Completing the square for a linear rotor in an axial field

(a) A linear rotor has H = L² + V with V = −2 cos θ + 6 cos²θ, in units of its rotational constant. E₀ is its lowest energy. Bound E₀ from below by factorizing H, and from above by a trial state.
(b) As in (a), with V = −6 cos θ + 6 cos²θ.
(c) As in (a), with V = −16 cos θ + 6 cos²θ.

Bounds are rounded outwards (lower ones down, upper ones up). Gaps, and the percentages by which bounds miss, come from the rounded numbers as printed.

(a) The ground state has no node, so work among functions of θ alone. Here ∇²ψ = ψ″ + ψ′ cot θ, with weight sin θ. With c = cos θ ∈ [−1, 1], V = 6c² − 2c.

For real W(θ), integrating ‖ψ′ + Wψ‖² by parts gives H = A†A + U, with A = d/dθ + W and U = V + div W − W², where div W = W′ + W cot θ. As A†A ≥ 0, E₀ ≥ inf U, and a number lies under U if the difference can be written with no negative term.

With W = ac sin θ, U = a²c⁴ + (−a² + 3a + 6)c² − 2c − a, and inf U is largest near a = −1.06. For W = −c sin θ,
  div W = 1 − 3c² and W² = c² − c⁴
  U = c⁴ + 2c² − 2c + 1
  U − 1/2 = c⁴ + 2c² − 2c + 1/2 = 2(c − 1/2)² + c⁴ ≥ 0
so E₀ ≥ 1/2 = 0.5.

With W = (bc + a) sin θ, U = b²c⁴ + 2abc³ + (a² − b² + 3b + 6)c² + (−2ab + 2a − 2)c − a² − b, and inf U is largest near a = 0.443 and b = −1.49. For W = (9/20 − 3c/2) sin θ,
  div W = −9c²/2 + 9c/10 + 3/2 and W² = −9c⁴/4 + 27c³/20 + 819c²/400 − 27c/20 + 81/400
  U = 9c⁴/4 − 27c³/20 − 219c²/400 + c/4 + 519/400
  U − 61/50 = (c + 3/10)²[(9/4)(c − 3/5)² + 211/6320] + (841/31600)(c − 71/290)² ≥ 0
so E₀ ≥ 61/50 = 1.22.

Upper bound. The mean energy of any trial state is at least E₀. Take ψ = 1 + c/2, so that ψ′ = −(1/2) sin θ. Averaging over the normalized measure, ⟨cⁿ⁺²⟩/⟨cⁿ⟩ = (n + 1)/(n + 3) and odd moments vanish, so ⟨c²⟩ = 1/3 and ⟨c⁴⟩ = 1/5. Then
  norm = ⟨c²/4 + c + 1⟩ = 1/12 + 1 = 13/12
  kinetic = ⟨−c²/4 + 1/4⟩ = −1/12 + 1/4 = 1/6
  potential = ⟨3c⁴/2 + 11c³/2 + 4c² − 2c⟩ = 3/10 + 4/3 = 49/30
and E₀ ≤ (1/6 + 49/30)/(13/12) = 108/65 < 1.662.

A more flexible state does better. Take ψ = 1 + c/3 − c²/2, so that ψ′ = (c − 1/3) sin θ. With ⟨c⁶⟩ = 1/7 as well,
  norm = ⟨c⁴/4 − c³/3 − 8c²/9 + 2c/3 + 1⟩ = 1/20 − 8/27 + 1 = 407/540
  kinetic = ⟨−c⁴ + 2c³/3 + 8c²/9 − 2c/3 + 1/9⟩ = −1/5 + 8/27 + 1/9 = 28/135
  potential = ⟨3c⁶/2 − 5c⁵/2 − 14c⁴/3 + 52c³/9 + 14c²/3 − 2c⟩ = 3/14 − 14/15 + 14/9 = 527/630
and E₀ ≤ (28/135 + 527/630)/(407/540) = 3946/2849 < 1.386.

So 1.220 ≤ E₀ ≤ 1.386, a gap of 11% of the zero-point energy (1.52). Numerically (uncertified) E₀ ≈ 1.3570. On the same scale the lower bounds 0.500 and 1.220 miss it by 56% and 9.0%, and the upper bounds 1.662 and 1.386 by 20% and 1.9%. In the numerical state, and for the last W, ⟨A†A⟩ makes up 5% of E₀ − 61/50 and ⟨U − 61/50⟩ the other 95%.

(b) With c = cos θ ∈ [−1, 1], V = 6c² − 6c.

With W = a sin θ, U = (a² + 6)c² + (2a − 6)c − a², and inf U is largest near a = 0.482. For W = (1/2) sin θ,
  div W = c and W² = 1/4 − c²/4
  U = 25c²/4 − 5c − 1/4
  U + 5/4 = 25c²/4 − 5c + 1 = (25/4)(c − 2/5)² ≥ 0
so E₀ ≥ −5/4 = −1.25.

With W = (bc + a) sin θ, U = b²c⁴ + 2abc³ + (a² − b² + 3b + 6)c² + (−2ab + 2a − 6)c − a² − b, and inf U is largest near a = 1.23 and b = −1.32. For W = (5/4 − 27c/20) sin θ,
  div W = −81c²/20 + 5c/2 + 27/20 and W² = −729c⁴/400 + 27c³/8 + 13c²/50 − 27c/8 + 25/16
  U = 729c⁴/400 − 27c³/8 + 169c²/100 − c/8 − 17/80
  U + 9/40 = (729/400)(c² − 25c/27 + 1/30)² + (3/500)(c − 25/24)² + 1903/480000 ≥ 0
so E₀ ≥ −9/40 = −0.225.

Upper bound. Take ψ = 1 + c, so that ψ′ = −sin θ. Averaging over the normalized measure, ⟨cⁿ⁺²⟩/⟨cⁿ⟩ = (n + 1)/(n + 3) and odd moments vanish, so ⟨c²⟩ = 1/3 and ⟨c⁴⟩ = 1/5. Then
  norm = ⟨c² + 2c + 1⟩ = 1/3 + 1 = 4/3
  kinetic = ⟨−c² + 1⟩ = −1/3 + 1 = 2/3
  potential = ⟨6c⁴ + 6c³ − 6c² − 6c⟩ = 6/5 − 2 = −4/5
and E₀ ≤ (2/3 − 4/5)/(4/3) = −1/10 = −0.1.

So −0.225 ≤ E₀ ≤ −0.100, a gap of 9.3% of the zero-point energy (1.35). Numerically (uncertified) E₀ ≈ −0.1498. On the same scale the lower bounds −1.250 and −0.225 miss it by 81% and 5.6%, and the upper by 3.7%. In the numerical state, and for the last W, ⟨A†A⟩ makes up 12% of E₀ + 9/40 and ⟨U + 9/40⟩ the other 88%.

(c) With c = cos θ ∈ [−1, 1], V = 6c² − 16c.

With W = a sin θ, U = (a² + 6)c² + (2a − 16)c − a², and inf U is largest near a = 1.62. For W = (3/2) sin θ,
  div W = 3c and W² = 9/4 − 9c²/4
  U = 33c²/4 − 13c − 9/4
  U + 59/8 = 33c²/4 − 13c + 41/8 = (33/4)(c − 26/33)² + 1/264 ≥ 0
so E₀ ≥ −59/8 > −7.38.

Upper bound. Take ψ = 1 + c, so that ψ′ = −sin θ. Averaging over the normalized measure, ⟨cⁿ⁺²⟩/⟨cⁿ⟩ = (n + 1)/(n + 3) and odd moments vanish, so ⟨c²⟩ = 1/3 and ⟨c⁴⟩ = 1/5. Then
  norm = ⟨c² + 2c + 1⟩ = 1/3 + 1 = 4/3
  kinetic = ⟨−c² + 1⟩ = −1/3 + 1 = 2/3
  potential = ⟨6c⁴ − 4c³ − 26c² − 16c⟩ = 6/5 − 26/3 = −112/15
and E₀ ≤ (2/3 − 112/15)/(4/3) = −51/10 = −5.1.

A more flexible state does better. Take ψ = 1 + 3c + 2c², so that ψ′ = (−4c − 3) sin θ. With ⟨c⁶⟩ = 1/7 as well,
  norm = ⟨4c⁴ + 12c³ + 13c² + 6c + 1⟩ = 4/5 + 13/3 + 1 = 92/15
  kinetic = ⟨−16c⁴ − 24c³ + 7c² + 24c + 9⟩ = −16/5 + 7/3 + 9 = 122/15
  potential = ⟨24c⁶ + 8c⁵ − 114c⁴ − 172c³ − 90c² − 16c⟩ = 24/7 − 114/5 − 30 = −1728/35
and E₀ ≤ (122/15 − 1728/35)/(92/15) = −2165/322 < −6.72.

So −7.38 ≤ E₀ ≤ −6.72, a gap of 21% of the zero-point energy (3.16). Numerically (uncertified) E₀ ≈ −6.842. On the same scale the lower bound misses it by 17%, and the upper bounds −5.10 and −6.72 by 55% and 3.9%. In the numerical state, ⟨A†A⟩ makes up 28% of E₀ + 59/8 and ⟨U + 59/8⟩ the other 72%.